Spin conditions in density-matrix bounds: HMgS with Mg–S at 4 Å, (7e, 7o)

The model geometry is linear, with these bond lengths in Å: Mg–S 2.33; Mg–H 1.69. From there Mg–S is set to 4 Å, the pieces moving rigidly. H is the Coulomb Hamiltonian of 7 electrons in the 7 natural orbitals of a ²B₂ CASSCF/cc-pVDZ solution, with 11 inner orbitals (7 a₁, 2 b₁, 2 b₂) kept full. This finite model is defined by its integrals in double precision, and its lower bounds say nothing about the continuum.

Orbitals (C2v labels; main atomic weights; outer means beyond the valence shells):
1 (b₁): S 3pπ
2 (a₁): S 3sσ
3 (a₁): σ(Mg–S); S 3p 64%, Mg 3s 22%
4 (b₂): S 3pπ
5 (a₁): σ*(Mg–S); Mg 3s 37%, S 3p 36%
6 (b₁), 7 (b₂): outer S dπ

The determinant Φ with occupations |2221000⟩ and unpaired spins up lies at −597.5918 hartree. E is H's lowest doublet eigenvalue, in millihartree (mEh) from there, and −E will be called the correlation energy. How much does each way of imposing the spin tighten the lower bound, and can the bounds order the doublet and the quartet of this H?

Energy bounds are rounded outwards (lower ones down, upper ones up). The gaps and percentages that follow come from the printed numbers.

⟨H⟩ is linear in the one- and two-electron density matrices (the moments), so its minimum under conditions that every state obeys is a lower bound, here certified in interval arithmetic. The minimizing moments are called the optimum. With annihilators a, occupations n = a†a and their total N, ⟨B†B⟩ ≥ 0 for any linear combination B of monomials aa (D), a†a† (Q) or a†a (G). For aaa (T1) or a†aa (T2), the three-electron terms cancel in ⟨B†B + BB†⟩ ≥ 0. T2′ is ⟨B†B + CC†⟩ ≥ 0, where C is of type a†aa and B adds single annihilators to it.

Full CI (196 ²B₂ functions) gives a state Ψ with the leading weights |2221000⟩ 0.708, |2201200⟩ 0.157, |2211100⟩ 0.118, |2112001⟩ 0.0032, |1121110⟩ 0.0032, |2120101⟩ 0.0024 and occupations 1.990, 1.986, 1.558, 0.999, 0.445, 0.011, 0.011. Another doublet lies only about 8.8 mEh higher, so an optimum may resemble a mixture of states more than Ψ. Ψ proves E ≤ −85.559 and is numerically exact, so a lower bound's gap to that is its own slack. The lowest quartet (⁴B₂, led by |2211100⟩ 0.982, |1121110⟩ 0.0028) is at most −65.526 and the lowest sextet (⁶B₁, led by |1211101⟩ 0.990, |0121111⟩ 0.0027) is at most 613.5.

With only ⟨X(N − 7)⟩ = 0, for X = 1 or a†a, every spin is admitted. ⟨X(S_z − 1/2)⟩ = 0 admits every S ≥ 1/2. ⟨S²⟩ = 3/4 can also be put on spin-averaged moments. One can also fix ⟨S²⟩ together with any S_z of the doublet. In the top component, S_z = 1/2, which is Ψ's and has 4 ↑ and 3 ↓ electrons, ⟨S₋S₊⟩ = 3/4 − 1/2×3/2 = 0, so ⟨XS₊⟩ = 0 as well.

Lower bounds on E, with gaps over the correlation energy (– was not run):
imposed | moments | DQG | DQG+T1 | DQG+T1+T2′ | seconds | ⟨S²⟩ at DQG
no spin | 209 | −116.3 (36%) | −102.95 (20%) | −86.551 (1.2%) | 0.2/0.4/1.6 | 0.65
S², averaged | 209 | −116.2 (36%) | −102.93 (20%) | −86.347 (0.92%) | 0.2/0.3/1.5 | 0.75
S_z = 1/2 alone | 503 | −107.4 (26%) | −95.31 (11%) | – | 0.5/1.1 | 0.95
S², S_z = 1/2, S₊ | 503 | −105.45 (23%) | −94.61 (11%) | −85.888 (0.38%) | 0.5/1.0/6.2 | 0.75

The top component closes 35% of the averaged DQG gap. In a true doublet, the projection theorem gives that component's n↑, n↓ = n/2 ± 2/3 ⟨s·S⟩ for an orbital with occupation n and spin s. At the DQG optima (uncertified):
orbital | n↑, n↓ in Ψ | top component | averaged n | averaged ⟨s·S⟩ | implied n↑, n↓
1 | 0.995, 0.995 | 0.955, 0.731 | 1.648 | 0.295 | 1.021, 0.627
2 | 0.996, 0.990 | 0.990, 0.986 | 1.972 | −0.018 | 0.974, 0.998
3 | 0.818, 0.740 | 0.815, 0.724 | 1.587 | −0.012 | 0.786, 0.802
4 | 0.916, 0.083 | 0.932, 0.352 | 1.289 | 0.438 | 0.937, 0.353
5 | 0.260, 0.185 | 0.283, 0.191 | 0.460 | 0.064 | 0.273, 0.187
6 | 0.006, 0.005 | 0.012, 0.009 | 0.022 | −0.010 | 0.004, 0.018
7 | 0.008, 0.002 | 0.013, 0.007 | 0.022 | −0.007 | 0.006, 0.016
No doublet has n₁↑ = 1.021.

With S_z = 1/2 alone, the DQG optimum breaks ⟨XS₊⟩ = 0 for X = a†₄↓a₄↑.
term of XS₊ | Ψ | that optimum
a†₁↑a†₄↓a₄↑a₁↓ | 0.000 | 0.025
a†₂↑a†₄↓a₄↑a₂↓ | 0.000 | −0.004
a†₃↑a†₄↓a₄↑a₃↓ | −0.039 | −0.016
n₄↓ − n₄↑n₄↓ | 0.079 | 0.123
a†₄↓a†₅↑a₅↓a₄↑ | −0.041 | −0.004
a†₄↓a†₆↑a₆↓a₄↑ | 0.001 | 0.001
a†₄↓a†₇↑a₇↓a₄↑ | 0.000 | −0.002
sum | 0.000 | 0.123

Even in the top component, the DQG optimum violates T1, for example on orbitals 2 [S 3sσ], 4 [S 3pπ] and 7 [outer S dπ]. For B = a₇↑a₄↑a₂↑ (braces are anticommutators), {B†, B} = n₂↑n₄↑n₇↑ + (1−n₂↑)(1−n₄↑)(1−n₇↑) = 1 − n₂↑ − n₄↑ − n₇↑ + n₂↑n₄↑ + n₂↑n₇↑ + n₄↑n₇↑ has the mean 0.003 in Ψ, but −0.006 in that optimum. Alone, this inequality gives E ≥ −105.32, closing 0.7% of the gap.

There too, the DQG optimum violates T2, for example on orbitals 1 [S 3pπ] and 6, 7 [outer S dπ]. For B = a†₇↑a₆↑a₁↑, {B†, B} = n₁↑n₆↑(1−n₇↑) + (1−n₁↑)(1−n₆↑)n₇↑ = n₇↑ + n₁↑n₆↑ − n₁↑n₇↑ − n₆↑n₇↑ has the mean 0.001 in Ψ, but −0.007 in that optimum. Alone, this inequality gives E ≥ −104.78, closing 3.4% of the gap.

With averaged moments, the DQG optimum violates T1, for example on orbitals 2 [S 3sσ], 4 [S 3pπ] and 7 [outer S dπ]. For B = a₇↑a₄↑a₂↑, {B†, B} = n₂↑n₄↑n₇↑ + (1−n₂↑)(1−n₄↑)(1−n₇↑) = 1 − n₂↑ − n₄↑ − n₇↑ + n₂↑n₄↑ + n₂↑n₇↑ + n₄↑n₇↑ has the mean 0.004 in the averaged Ψ, but −0.006 in that optimum.

The quartet is bounded with averaged moments and ⟨S²⟩ = 15/4. With the top component's bounds and the two trial energies, that encloses its height above the doublet.
conditions | quartet ≥ | at least | at most
DQG | −93.0 | −93.0 − (−85.559) = −7.441 | −65.526 − (−105.45) = 39.924
DQG+T1 | −76.75 | −76.75 − (−85.559) = 8.809 | −65.526 − (−94.61) = 29.084
DQG+T1+T2′ | −66.598 | −66.598 − (−85.559) = 18.961 | −65.526 − (−85.888) = 20.362
DQG+T1 proves that the doublet is the lower of the two in these orbitals, and the last rung pins the splitting to a width of 1.401, or 7.0% of the trial energies' difference.